What does it cost to align the spins of Au⁴⁷⁺?

Au⁴⁷⁺ (germanium-like gold) has 32 electrons and a fixed nucleus, with H = Σᵢ(−½∇ᵢ² − 79/rᵢ) + W (continuum, nonrelativistic, atomic units), where W sums 1/rᵢⱼ over 496 pairs. Bound the lowest energy E(S) at total spin S = 0, 2, 5, 7, 10, 11, 12, 15 and 16, and compare it with the ground state's, E₀.

Bounds, including those on the percentage cost of full polarization, are rounded outwards (lower ones down, upper ones up). Gaps and percentages come from the printed numbers.

The Hartree–Fock determinant [Ar] 3d¹⁰ 4s² 4p² ³P gives E₀ ≤ −16313. A multiplet of spin S or more has a component with 16 + S electrons up and 16 − S down, which fill levels separately. Without W, shell n holds n² of each at −3120.5/n²:

S | up, by shell | down, by shell | Σ 1/(2n²) | E(S) ≥
0 | 1 + 4 + 9 + 2 | 1 + 4 + 9 + 2 | 25/8 | −19504
2 | 1 + 4 + 9 + 4 | 1 + 4 + 9 | 25/8 | −19504
5 | 1 + 4 + 9 + 7 | 1 + 4 + 6 | 293/96 | −19049
7 | 1 + 4 + 9 + 9 | 1 + 4 + 4 | 865/288 | −18745
10 | 1 + 4 + 9 + 12 | 1 + 4 + 1 | 211/72 | −18290
11 | 1 + 4 + 9 + 13 | 1 + 4 | 93/32 | −18138
12 | 1 + 4 + 9 + 14 | 1 + 3 | 45/16 | −17553
15 | 1 + 4 + 9 + 16 + 1 | 1 | 63/25 | −15728
16 | 1 + 4 + 9 + 16 + 2 | 0 | 51/25 | −12732

This already excludes S ≥ 15 for the ground state. Smearing the 32 electrons to Gaussians of width s lowers their repulsion, and their difference from a screening charge (charges q shaped like exp(−r²/a²)) has a positive Coulomb energy. Dropping that square gives Onsager's inequality W ≥ Σᵢu(rᵢ) − D, with u(r) = maxₛ[Σq erf(r/√(a² + s²))/r − 1/(√(2π)s)] and D = ΣΣqq′/√(π(a² + a′²)). That leaves independent electrons, whose lowest levels we add up. In −½∇² − 79/r + u with no condition on the spin, (q, a) = (1.6, 0.018), (5.9, 0.052), (17.2, 0.14), (7.2, 0.3) gives D ≤ 3038.85 and, per electron, the lower bounds 1s² −2802.99, 2s² −547.52, 2p⁶ −531.91, 3s² −193.91, 3p⁶ −186.55, 3d¹⁰ −172.74, 4s² −96.03, 4p² −92.73, so E₀ ≥ −13504.52 − 3038.85 ≥ −16544.

Refitting the screening for each S, and taking a determinant of that spin, brackets each excitation energy:

S | determinant | E(S) ≤ | E(S) ≥ | E(S) − E₀
0 | [Ar] 3d¹⁰ 4s² 4p² | −16313 | −16544 | 0 to 231
2 | [Ar] 3d¹⁰ 4s 4p³ | −16311 | −16541 | 0 to 233
5 | [Ar] 3d⁷ 4s 4p³ 4d³ | −16059 | −16277 | 36 to 485
7 | [Ar] 3d⁵ 4s 4p³ 4d⁵ | −15886 | −16095 | 218 to 658
10 | [Ne] 3s² 3p³ 3d⁵ 4s 4p³ 4d⁵ 4f³ | −15564 | −15758 | 555 to 980
11 | [Ne] 3s 3p³ 3d⁵ 4s 4p³ 4d⁵ 4f⁴ | −15449 | −15638 | 675 to 1095
12 | 1s² 2s² 2p⁵ 3s 3p³ 3d⁵ 4s 4p³ 4d⁵ 4f⁵ | −14988 | −15165 | 1148 to 1556
15 | 1s² 2s 2p³ 3s 3p³ 3d⁵ 4s 4p³ 4d⁵ 4f⁷ 5s | −13525 | −13664 | 2649 to 3019
16 | 1s 2s 2p³ 3s 3p³ 3d⁵ 4s 4p³ 4d⁵ 4f⁷ 5s 5p | −10718 | −10828 | 5485 to 5826

Here are the certificates for four of these rows. For S = 2, (q, a) = (1.6, 0.018), (5.9, 0.052), (17.2, 0.14), (7.2, 0.3) and D ≤ 3038.85 (the unrounded sum of self-energies near 56.7, 267, 843, 68.9 and cross terms near 194, 220, 43.3, 767, 157, 422). For S = 5, (q, a) = (1.7, 0.019), (6.1, 0.053), (14.6, 0.14), (9.6, 0.32) and D ≤ 2854.42 (the unrounded sum of self-energies near 60.7, 280, 607, 115 and cross terms near 208, 198, 57.4, 671, 204, 453). For S = 11, (q, a) = (1.7, 0.019), (5.7, 0.053), (8.9, 0.12), (15.6, 0.3) and D ≤ 2577.04 (the unrounded sum of self-energies near 60.7, 245, 263, 324 and cross terms near 194, 141, 99.5, 436, 329, 485). For S = 16, (q, a) = (1.8, 0.03), (5.7, 0.085), (14.4, 0.21), (10.1, 0.39) and D ≤ 1954.68 (the unrounded sum of self-energies near 43.1, 152, 394, 104 and cross terms near 128, 138, 52.4, 409, 163, 371). Lower bounds on the filled levels:

subshell | S = 2 | S = 5 | S = 11 | S = 16
1s | 1↑ 1↓ −2802.99 | 1↑ 1↓ −2812.49 | 1↑ 1↓ −2829.47 | 1↑ −2911.30
2s | 1↑ 1↓ −547.52 | 1↑ 1↓ −555.84 | 1↑ 1↓ −569.38 | 1↑ −608.57
2p | 3↑ 3↓ −531.91 | 3↑ 3↓ −540.47 | 3↑ 3↓ −554.77 | 3↑ −600.54
3s | 1↑ 1↓ −193.91 | 1↑ 1↓ −198.54 | 1↑ −205.81 | 1↑ −219.78
3p | 3↑ 3↓ −186.55 | 3↑ 3↓ −191.48 | 3↑ −199.29 | 3↑ −215.08
3d | 5↑ 5↓ −172.74 | 5↑ 2↓ −178.54 | 5↑ −187.65 | 5↑ −205.83
4s | 1↑ −96.03 | 1↑ −97.61 | 1↑ −100.15 | 1↑ −105.11
4p | 3↑ −92.73 | 3↑ −94.39 | 3↑ −97.09 | 3↑ −102.55
4d | empty | 3↑ −88.72 | 5↑ −91.74 | 5↑ −97.61
4f | empty | empty | 4↑ −85.46 | 7↑ −90.74
5s | empty | empty | empty | 1↑ −61.14
5p | empty | empty | empty | 1↑ −59.77

So E(2) ≥ −13501.22 − 3038.85 ≥ −16541, E(5) ≥ −13422.16 − 2854.42 ≥ −16277, E(11) ≥ −13060.21 − 2577.04 ≥ −15638 and E(16) ≥ −8872.56 − 1954.68 ≥ −10828. As −16277 > −16313, every ground state of Au⁴⁷⁺ has S ≤ 4. S = 2 is not excluded: its determinant is 2 above the best one, but its gap is 230. Between neighbouring rows the bounds prove E(2) < E(5), E(7) < E(10), E(11) < E(12), E(12) < E(15) and E(15) < E(16).

Each gap, split by evaluating the steps in the determinant, against its exchange energy X (uncertified):

S | gap | smearing loss | dropped square | the rest | X | gap/X
0 | 231 | 102 | 126 | 3 | 247 | 0.94
2 | 230 | 102 | 126 | 2 | 248 | 0.93
5 | 218 | 96 | 119 | 3 | 240 | 0.91
7 | 209 | 92 | 115 | 2 | 236 | 0.89
10 | 194 | 84 | 108 | 2 | 235 | 0.83
11 | 189 | 81 | 105 | 3 | 236 | 0.80
12 | 177 | 76 | 99 | 2 | 230 | 0.77
15 | 139 | 58 | 79 | 2 | 217 | 0.64
16 | 110 | 41 | 67 | 2 | 197 | 0.56

From S = 0 to 16 the antiparallel pairs, which no Fermi hole keeps apart, go from 256 to 0, and the smearing loss from 41% to 21% of X. Full polarization costs between 33.6% and 35.3% of the total binding energy.